Entropy of the four-colouring problem on a three-dimensional net with coordination 4 and 5

The infinite net has sites A, B and C in each cell (x,y,z). The bonds are A–B, A–B(1,0,0), A–C(0,−1,0), A–C(0,0,−1), A–C(0,−1,−1), B–B(1,0,0), B–C and their translates, where a bare letter means cell 0. Each site has one of the colours a, b, c, d, and δᵢⱼ is 1 for equal colours and 0 otherwise. The Boltzmann weight has a factor (1 − δᵢⱼ) for each bond. Z sums these weights on a box of N sites with free boundaries. Bound p = lim (ln Z)/N, the entropy per site.

Bounds are rounded outwards (lower ones down, upper ones up), and the gaps between them come from the printed numbers.

Label sublattices by x mod 2, and give the states a, b, c, d independent probabilities (0, 0, 0, 1) on A; (1/2, 0, 1/2, 0) on B₀ and C₁; (0, 1, 0, 0) on B₁ and C₀, which breaks no exclusion. No state has an entropy above p, so p ≥ 0.2310.

Order the sites by z, then y, then x, then letter, and write the weight as a product of one factor W per site, which depends on that site and on a few earlier ones, its shield. Summing over the last site turns its W into a number R(shield), and so on backwards, so each site multiplies Z by between min R and max R. Moving a positive factor from some sites in one W to their translates in another leaves p unchanged, and can make R more even. Each site is numbered 0, and its shield 1, 2, … is the first k of its list, but always includes those before the semicolon, with which it interacts.
A: C(0,−1,0), C(0,0,−1), C(0,−1,−1); A(−1,0,0), B(−1,0,0), C(1,−1,0), C(1,0,−1), C(1,−1,−1)
B: A, B(−1,0,0), A(−1,0,0); C(1,−1,0), C(1,0,−1), C(1,−1,−1), C(0,−1,0), C(0,1,−1)
C: B; C(0,−1,0), C(0,1,−1), C(0,0,−1), C(−1,0,0), C(−1,−1,0), C(1,1,−1), C(−1,1,−1)
Shield states are listed up to permuting the colours. States that break an exclusion within the shield cannot occur, and are left out.

With nothing moved, only the sites that interact with site 0 matter.
A: W = (1 − δ₀₁)(1 − δ₀₂)(1 − δ₀₃), so R(aaa) = 3, R(aab) = R(aba) = R(abb) = 2, R(abc) = 1.
B: With the exclusion already obeyed on 2–3, W = (1 − δ₀₁)(1 − δ₀₂)(1 − δ₀₃), so R(aab) = R(aba) = 2, R(abc) = 1.
C: W = (1 − δ₀₁), and R = 3 always.
Hence 1 × 1 × 3 ≤ e^(3p) ≤ 3 × 2 × 3, and 0.366 ≤ p ≤ 0.964.

At k = 2, move factors from 2,3 of A to 0,2 of C.
A: W = (1 − δ₀₁)(1 − δ₀₂)(1 − δ₀₃) · (2/3)^δ₂₃, so R(aaa) = R(aab) = R(aba) = 3×2/3 = 2, R(abb) = 2×2/3 = 4/3, R(abc) = 1.
B: With the exclusion already obeyed on 2–3, W = (1 − δ₀₁)(1 − δ₀₂)(1 − δ₀₃), so R(aab) = R(aba) = 2, R(abc) = 1.
C: W = (1 − δ₀₁) · (3/2)^δ₀₂, so R(aa) = 3, R(ab) = 3/2 + 2 = 7/2.
Hence 1 × 1 × 3 ≤ e^(3p) ≤ 2 × 2 × 7/2, and 0.366 ≤ p ≤ 0.880.

Next, arbitrary moved factors are optimized for each side separately, the lower one by a local search. The upper bound is then the Markov entropy decomposition, which replaces the entropy per site by that of a site given its shield. Gaps are relative to Δ ≈ 0.626, the midpoint of the best bounds.
k | shield states | p ≥ | p ≤ | gap/Δ | time
1 | 9 | 0.366 | 0.964 | 96% | 0.06 s
2 | 10 | 0.366 | 0.880 | 82% | 0.08 s
3 | 13 | 0.366 | 0.880 | 82% | 0.08 s
4 | 40 | 0.462 | 0.819 | 57% | 0.06 s
5 | 123 | 0.462 | 0.795 | 53% | 0.1 s
6 | 459 | 0.462 | 0.779 | 51% | 0.1 s
7 | 1,635 | 0.497 | 0.756 | 41% | 0.5 s
8 | 6,427 | 0.509 | 0.742 | 37% | 2 s

Adding A(−1,0,0) for A, C(1,−1,0) for B and C(0,0,−1) for C at k = 4 divides the gap by 1.4, while adding C(0,1,−1) for C at k = 3 doesn't change it to the digits shown. The Bethe approximation, 0.7150, is not excluded by the bounds. At k = 6, the upper bound is 0.964 with nothing moved, no better with one-site factors, 0.806 with pairs, 0.780 with triples and 0.779 with four-site factors, as with all factors.